Limits on short-range order in an alloy on the hexagonal lattice of chains

The infinite hexagonal lattice of chains consists of the integer points (x, y, z), with metric R² = 3x² + 3xy + 3y² + 2z². A fraction θ of the sites hold solute atoms (n = 1), and the rest host atoms (n = 0). Each symmetry class of pairs has a mean P = ⟨nᵢnⱼ⟩ and a Warren–Cowley parameter α = (P − θ²)/(θ − θ²).

class | R² | example | pairs per site
1 | 2 | (0,0,0) to (0,0,1) | 1
2 | 3 | (0,0,0) to (1,0,0) | 3
4 | 8 | (0,0,0) to (0,0,2) | 1
5 | 9 | (0,0,0) to (1,1,0) | 3

Bound α₅ from both sides, over all arrangements with (θ, α₁, α₂, α₄) = (1/4, 0.7, −0.2, 0.5), (1/2, −0.25, −0.05, 0.05), (1/2, −0.5, 0.4, 0.7), (2/5, −0.6, −0.35, 0.5) or (1/3, 0.3, 0.1, 0.75).

An inequality that holds in every state of a small cluster can be averaged over all the cluster's symmetry images. That makes it a linear constraint on the moments (θ, P₁, P₂, P₄, P₅) in any configuration, periodic or not. Below, a, b, c, … are the values on a cluster's sites, in order, and brackets give the classes of their pairs. Coexisting domains of periodic structures attain any weighted mean of their moments.

For (1/4, 0.7, −0.2, 0.5), P = (1 + 3α)/16.
Trivially P₁ ≥ 0, so α₁ ≥ −1/3. Let I be solute atoms only at (0,0,0), (0,1,1), (1,1,2), with periods (2,0,0), (0,2,0), (0,0,3) (12-site cell, space group P6₄22), with moments (1/4, 0, 0, 0, 0). Pure I attains it.
On the pair a (0,0,0), b (0,0,1) [in class 1], L₁ = ⟨b(1−a)⟩ = θ − P₁ ≥ 0.
P₁ = θ − L₁ ≤ 1/4, so α₁ ≤ 1. Let II be the pure host, with moments (0, 0, 0, 0, 0). Let III be the pure solute, with moments (1, 1, 1, 1, 1). The mixture (3/4) II + (1/4) III attains it.

Now fix α₁ = 0.7, so that P₁ = 31/160.
Trivially P₂ ≥ 0, so α₂ ≥ −1/3. Let IV be solute atoms only where 4x − 4y + 3z ≡ 0, 1, 3, 10 mod 12 (12-site cell, space group P6₃/mmc), with moments (1/3, 1/6, 0, 0, 1/3). Let V be solute atoms only where x − y ≡ 0 mod 3 (3-site cell, space group P6/mmm), with moments (1/3, 1/3, 0, 1/3, 1/3). The mixture (1/4) II + (27/80) IV + (33/80) V attains it.
On (0,0,0), (1,0,0) [in class 2], L₂ = ⟨b(1−a)⟩ = θ − P₂ ≥ 0.
P₂ = θ − L₂ ≤ 1/4, so α₂ ≤ 1. Let VI be solute atoms only where z ≡ 0 mod 2 (2-site cell, space group P6/mmm), with moments (1/2, 0, 1/2, 1/2, 1/2). The mixture (111/160) II + (9/80) VI + (31/160) III attains it.

Now fix α₂ = −0.2, so that P₁ = 31/160 and P₂ = 1/40.
On the straight row a (0,0,0), b (0,0,1), c (0,0,2) [ab, bc in class 1; ac in 4], the integer N = a−b+c has ⟨N⟩ = θ and ⟨N²⟩ = 3θ − 4P₁ + 2P₄, so N(N−1) ≥ 0 gives L₃ = θ − 2P₁ + P₄ ≥ 0.
P₄ = 2P₁ + L₃ − θ ≥ 11/80, so α₄ ≥ 2/5. The mixture (3/10) II + (27/80) IV + (27/80) V + (1/40) III attains it.
On (0,0,0), (0,0,2) [in class 4], L₄ = ⟨b(1−a)⟩ = θ − P₄ ≥ 0.
P₄ = θ − L₄ ≤ 1/4, so α₄ ≤ 1. Let VII be solute atoms only where y + z ≡ 0 mod 2 (2-site cell, space group Immm), with moments (1/2, 0, 1/6, 1/2, 1/6). The mixture (51/160) II + (9/16) V + (9/80) VII + (1/160) III attains it.

Now fix α₄ = 0.5, so that P₁ = 31/160, P₂ = 1/40 and P₄ = 5/32.
Trivially P₅ ≥ 0, so α₅ ≥ −1/3. Let VIII be solute atoms only at (0,0,0), (1,0,1), with periods (1,0,2), (−1,0,2), (0,2,0) (8-site cell, space group Fmmm), with moments (1/4, 1/8, 0, 0, 0). Let IX be solute atoms only at (0,0,0), with periods (0,0,1), (2,0,0), (0,2,0) (4-site cell, space group P6/mmm), with moments (1/4, 1/4, 0, 1/4, 0). Let X be solute atoms only at (0,0,0), (0,1,1), (0,2,1), with periods (2,−1,−1), (1,1,1), (1,−2,1) (9-site cell, space group R3m), with moments (1/3, 0, 1/9, 0, 0). Let XI be solute atoms only where y ≡ 0 mod 3 (3-site cell, space group Cmmm), with moments (1/3, 1/3, 1/9, 1/3, 0). The mixture (3/40) II + (3/10) VIII + (2/5) IX + (9/160) X + (27/160) XI attains it.
On (0,0,0), (1,1,0) [in class 5], L₅ = ⟨b(1−a)⟩ = θ − P₅ ≥ 0.
P₅ = θ − L₅ ≤ 1/4, so α₅ ≤ 1. Let XII be solute atoms only where x − y + z ≡ 0 mod 3 (3-site cell, space group R-3m), with moments (1/3, 0, 0, 0, 1/3). Let XIII be solute atoms only where z ≡ 0, 1 mod 4 (4-site cell, space group P6/mmm), with moments (1/2, 1/4, 1/2, 0, 1/2). The mixture (11/40) II + (9/160) XII + (3/20) IV + (15/32) V + (1/20) XIII attains it. These bounds on α₅ span 100% of a lone pair's range, −1/3 to 1.

For (1/2, −0.25, −0.05, 0.05), P = (1 + α)/4, so P₁ = 3/16, P₂ = 19/80 and P₄ = 21/80.
On (2,0,0), (0,1,0), (1,2,0) [all pairs in class 5], (a+b+c−1)(a+b+c−2) ≥ 0 gives L₆ = 1 − 3θ + 3P₅ ≥ 0.
P₅ = (3θ + L₆ − 1)/3 ≥ 1/6, so α₅ ≥ −1/3. Let XIV be solute atoms only where 2y + z ≡ 0, 1 mod 4 (4-site cell, space group Immm), with moments (1/2, 1/4, 1/6, 0, 1/6). Let XV be solute atoms only where y − z ≡ 0, 1 mod 4 (4-site cell, space group C2/m), with moments (1/2, 1/4, 1/3, 0, 1/6). Let XVI be solute atoms only where y ≡ 0 mod 2 (2-site cell, space group Pmmm), with moments (1/2, 1/2, 1/6, 1/2, 1/6). The mixture (31/80) VII + (1/20) XIV + (17/40) XV + (11/80) XVI attains it.
P₅ = θ − L₅ ≤ 1/2, so α₅ ≤ 1. Let XVII be solute atoms only where 2x − 2y + 3z ≡ 0, 1, 2 mod 6 (6-site cell, space group P6/mmm), with moments (1/2, 0, 1/6, 1/2, 1/2). Let XVIII be host atoms only where x − y − z ≡ 0 mod 3 (3-site cell, space group R-3m), with moments (2/3, 1/3, 1/3, 1/3, 2/3). The mixture (81/160) XII + (3/16) XVII + (3/40) XIII + (3/32) XVIII + (11/80) III attains it. These bounds on α₅ span 67% of a lone pair's range, −1 to 1.

For (1/2, −0.5, 0.4, 0.7), P = (1 + α)/4, so P₁ = 1/8, P₂ = 7/20 and P₄ = 17/40.
On (0,0,0), (1,0,0), (1,1,0) [ab, bc in 2; ac in 5], (a−b+c)(a−b+c−1) ≥ 0 gives L₇ = θ − 2P₂ + P₅ ≥ 0.
P₅ = 2P₂ + L₇ − θ ≥ 1/5, so α₅ ≥ −1/5. Let XIX be solute atoms only where y + 2z ≡ 0, 1 mod 4 (4-site cell, space group Cmcm), with moments (1/2, 0, 1/3, 1/2, 1/6). Let XX be solute atoms only where y ≡ 0, 1 mod 4 (4-site cell, space group Pmma), with moments (1/2, 1/2, 1/3, 1/2, 1/6). The mixture (1/20) II + (27/40) XIX + (3/20) XV + (3/40) XX + (1/20) III attains it.
P₅ = θ − L₅ ≤ 1/2, so α₅ ≤ 1. The mixture (7/80) II + (9/20) XVII + (9/40) VI + (3/20) XIII + (7/80) III attains it. These bounds on α₅ span 60% of a lone pair's range, −1 to 1.

For (2/5, −0.6, −0.35, 0.5), P = (4 + 6α)/25, so P₁ = 2/125, P₂ = 19/250 and P₄ = 7/25.
On the rhombus a (0,0,0), b (1,0,0), c (0,1,0), d (1,1,0) [ab, ac, bc, bd, cd in 2; ad in 5], N = a+b+c+d has ⟨N⟩ = 4θ and ⟨N²⟩ = 4θ + 10P₂ + 2P₅, so (N−1)(N−2) ≥ 0 gives L₈ = 1 − 4θ + 5P₂ + P₅ ≥ 0.
P₅ = 4θ + L₈ − 1 − 5P₂ ≥ 11/50, so α₅ ≥ 1/4. Let XXI be solute atoms only where 2x − 2y + 3z ≡ 0, 1 mod 6 (6-site cell, space group P6₃/mmc), with moments (1/3, 0, 0, 1/3, 1/3). The mixture (14/125) I + (9/50) XII + (39/250) XXI + (12/125) IV + (57/125) VII attains it.
P₅ = θ − L₅ ≤ 2/5, so α₅ ≤ 1. The mixture (7/250) II + (9/25) XII + (27/250) XXI + (6/125) V + (57/125) XVII attains it. These bounds on α₅ span 45% of a lone pair's range, −2/3 to 1. They rule out α₅ = 0.

For (1/3, 0.3, 0.1, 0.75), P = (1 + 2α)/9, so P₁ = 8/45, P₂ = 2/15 and P₄ = 5/18.
On the centred triangle a (1,−1,0), b (−1,0,0), c (0,0,0), d (0,1,0) [ac, bc, cd in 2; ab, ad, bd in 5], N = a+b−c+d has ⟨N⟩ = 2θ and ⟨N²⟩ = 4θ − 6P₂ + 6P₅, so N(N−1) ≥ 0 gives L₉ = θ − 3P₂ + 3P₅ ≥ 0.
P₅ = (3P₂ + L₉ − θ)/3 ≥ 1/45, so α₅ ≥ −2/5. Let XXII be solute atoms only where 2y + 3z ≡ 0, 1 mod 6 (6-site cell, space group Cmcm), with moments (1/3, 0, 1/9, 1/3, 0). The mixture (1/15) II + (1/6) X + (1/10) XXII + (8/15) XI + (2/15) XIX attains it.
P₅ = θ − L₅ ≤ 1/3, so α₅ ≤ 1. The mixture (4/15) II + (1/6) XII + (3/10) XXI + (2/15) V + (2/15) III attains it. These bounds on α₅ span 93% of a lone pair's range, −1/2 to 1.

The searches whose results were kept took 0.03 s, with candidate clusters and inequalities already listed.